The best order of 7 unequal parallel dipoles on a ring

7 classical particles move on a circle of radius 1: 5 of kind A (moment q = 1) and 2 of kind B (moment q = 2). A pair at chord distance r adds qq′/r³. Find the order in the ground state, and enclose its energy E₀.

Bounds, including the cost of other orders, are rounded outwards (lower ones down, upper ones up), and the closest rival's energy down and its slack up. Percentages come from the printed bounds.

Clusters first. Each pair is best off diametrically opposite, which gives AA 10 × 0.125, AB 10 × 0.25, BB 1 × 0.5. So E₀ ≥ 4.25. The sum of a triple's three such pair energies has the minimum (certified as below) AAA 0.577 (×10), AAB 0.943 (×20), ABB 1.503 (×5). Each pair lies in 5 triples, and dividing the total by 5 gives E₀ ≥ 6.42. The 35 clusters of 4, divided by 10, give 9.13. The 21 clusters of 5, divided by 10, give 12.42.

In a fixed cyclic order a pair's angle θ stays between 0 and 2π, and with r = 2 sin(θ/2) its energy has a second derivative of at least (3/32)qq′. Under shifts δ with Σqδ = 0, the pairs' Taylor terms ½ × (3/32)qq′(δ − δ′)² add up to (27/64)Σqδ², as Σq = 9. So trial angles with net torques G (per radian) bound their whole order by E ≥ E_trial − Σ (16/27)G²/q. Take AAABAAB at 0, 46.6, 93.2, 148.2, 203.2, 250, 305 degrees. For each later particle, a row gives the distance, the pair energy and the torque on that particle, each calculated from the angles.
A₁ | 0.791, 2.01986, 7.035 | 1.453, 0.32589, 0.462 | 1.923, 0.28104, 0.12 | 1.959, 0.13298, −0.041 | 1.638, 0.22741, −0.239 | 0.923, 2.53935, −7.317
A₂ | 0.791, 2.01986, 7.035 | 1.55, 0.53719, 0.657 | 1.958, 0.13313, 0.041 | 1.958, 0.13313, −0.041 | 1.55, 0.53719, −0.657
A₃ | 0.923, 2.53935, 7.317 | 1.638, 0.22741, 0.239 | 1.959, 0.13298, 0.041 | 1.923, 0.28104, −0.12
B₄ | 0.923, 2.53935, 7.317 | 1.552, 0.53491, 0.652 | 1.959, 0.53193, 0.164
A₅ | 0.794, 1.99551, 6.917 | 1.552, 0.53491, 0.652
A₆ | 0.923, 2.53935, 7.317
particle | G | slack
A₁ | −0.02 | 0.00024
A₂ | 0 | 0
A₃ | 0.02 | 0.00024
B₄ | −0.039 | 0.00045
A₅ | −0.013 | 0.00010
A₆ | 0.013 | 0.00010
B₇ | 0.039 | 0.00045
The rows' pair energies sum to 5.52653 + 3.3605 + 3.18078 + 3.60619 + 2.53042 + 2.53935. The minimum for AAABAAB is therefore in [20.7421, 20.7438].

trial for AAABAAB | lower | upper | gap/E₀
equal spacing | −29 | 22 | 246%
equilibrium rounded to 5° | 11.7 | 20.9 | 44%
equilibrium rounded to 1° | 20.37 | 20.75 | 1.8%
equilibrium rounded to 0.1° | 20.7421 | 20.7438 | 0.0082%
Measured from the final upper bound, the cluster bounds leave 80%, 69%, 56% and 40%.

The closest rival, AAAABAB, taken at 0, 46.5, 92.9, 139.4, 194.4, 249.7, 305, has the torques −0.0455, 0.0504, −0.0504, 0.0455, −0.0467, 0, 0.0467, so it can't go below its energy less its slack, 20.7688 − 0.0068 = 20.762. Certifying all 3 orders (up to rotation and reflection) at their equilibria, in interval arithmetic, took under 0.01 s.
rank | order | spacings, each to the nearest degree | E, at least
1 | AAABAAB | 47, 47, 55, 55, 47, 55, 55 | 20.74373
2 | AAAABAB | 47, 46, 47, 55, 55, 55, 55 | 20.7688
3 | AAAAABB | 46, 46, 46, 46, 55, 65, 55 | 20.908
The first equilibrium's energy is at most 20.74374. So 20.74373 ≤ E₀ ≤ 20.74374, and the ground state is AAABAAB. Any inequivalent order costs at least 0.025 more, about 0.12% of E₀.